Glauber dynamics of the Ising antiferromagnet in a field on the diamond chain

Every site of the diamond chain (each hub site has 4 slanted bonds; each side site has 2 slanted bonds and 1 vertical bond) has a spin + or −. A configuration's weight has a factor 1/2 per slanted bond with equal spins, 1/4 per vertical bond with equal spins and 2 per +. At rate 1 each site is redrawn given the rest. Bound the generator's least nonzero decay rate Δ, for all large periodic systems whose length is a multiple of 6 cells.

All bounds and ranges are rounded outwards (lower limits down, upper ones up). The percentage width comes from the printed bounds.

Dobrushin's bound. A one-site difference between two coupled copies heals at rate 1. It spreads to a neighbour no faster than its influence, the total variation by which it changes that neighbour's law. So Δ ≥ 1 − Σ influence. Throughout, outside neighbours are treated as independent, even if shared or adjacent, which only adds cases. A site's law, as one neighbour (the partner) changes, with one row for each value of its odds:
other neighbours | odds +:− without the partner | P(+) if the partner is +, − | influence
hub site, slanted bond:
slanted +++ | 1:4 | 1/9, 1/3 | 2/9
slanted ++− | 1:1 | 1/3, 2/3 | 1/3
slanted +−− | 4:1 | 2/3, 8/9 | 2/9
slanted −−− | 16:1 | 8/9, 32/33 | 8/99
side site, slanted bond:
slanted +, vertical + | 1:4 | 1/9, 1/3 | 2/9
slanted +, vertical − | 4:1 | 2/3, 8/9 | 2/9
slanted −, vertical + | 1:1 | 1/3, 2/3 | 1/3
slanted −, vertical − | 16:1 | 8/9, 32/33 | 8/99
side site, vertical bond:
slanted ++ | 1:2 | 1/9, 2/3 | 5/9
slanted +− | 2:1 | 1/3, 8/9 | 5/9
slanted −− | 8:1 | 2/3, 32/33 | 10/33
Here 1 − max(4·1/3, 2·1/3 + 1·5/9) is −1/3, so it fails.

Pairs. Minus the generator is a sum H of projectors hₓ = 1 − (conditional average over site x), which commute unless adjacent, so H² ≥ H + Σ{h,h′} over bonds. Also {h,h′} ≥ −c(th + h′/t) for any t > 0, with c the two sites' maximal correlation given the rest. The largest distinct values:
bond | their odds without each other | joint weights | c²
slanted | 1:1, 1:1 | [[1,2], [2,1]] | 3²/(3·3·3·3) = 1/9
vertical | 1:2, 1:2 | [[1,8], [8,4]] | 60²/(9·12·9·12) = 25/81
So the largest c on each bond equals the largest influence, and this gains nothing on Dobrushin.

Clusters. A semidefinite program shares the products in H² among the bonds and the connected sets of k sites, so that each set's Σb{h,h′} + Σah is ≥ 0 for every boundary. Then Δ ≥ 1 − Σa, summed over the sets that contain a site.
k | shapes | boundary cases | Δ ≥ (each a constant) | Δ ≥ (each a depends on the neighbours) | unknowns in the latter | seconds
2 | 2 | 22 | fails (≈ −0.26) | fails (≈ −0.049) | 22 | 0.03
3 | 3 | 81 | 0.388 | 0.428 | 76 | 0.2
4 | 3 | 148 | 0.446 | 0.452 | 114 | 2
5 | 5 | 364 | 0.447 | 0.464 | 189 | 36
Without the positive products of non-neighbours, k = 5 gives 0.458.

Upper bound. Δ ≤ ⟨H²⟩/⟨H⟩ for any test function. Take Σεₓuₓ, with u = 1, −1 on +, − and ε having phases in multiples of π/3 whose differences have mean cosine −1/2 on slanted bonds and −1/2 on vertical bonds (averaging over the pattern's symmetric images gives every such bond that mean). With dₓ = hₓuₓ, the ratio is 1 + 2Σ_bonds Re(ε*ε′)⟨dd′⟩/Σ_sites |ε|²⟨d²⟩. Each average lies between its extremes over all boundary conditions of a surrounding patch:
patch | ⟨d²⟩ hub | ⟨d²⟩ side | ⟨dd′⟩ slanted | ⟨dd′⟩ vertical | Δ ≤
6 sites (0.01 s) | 0.761 to 0.813 | 0.678 to 0.683 | 0.171 to 0.194 | 0.312 to 0.367 | 0.543
10 sites (0.02 s) | 0.778 to 0.794 | 0.6797 to 0.6806 | 0.18 to 0.185 | 0.337 to 0.348 | 0.510
14 sites (0.04 s) | 0.784 to 0.788 | 0.68 to 0.6803 | 0.181 to 0.184 | 0.341 to 0.344 | 0.505
20 sites (2 s) | 0.7863 to 0.7867 | 0.68012 to 0.68014 | 0.1824 to 0.1827 | 0.3426 to 0.3429 | 0.501
Per cell, the last is 1 + (−4·0.1824 − 0.3426)/(0.7867 + 2·0.68014). So 0.464 ≤ Δ ≤ 0.501, a width of 7.4% of the upper bound.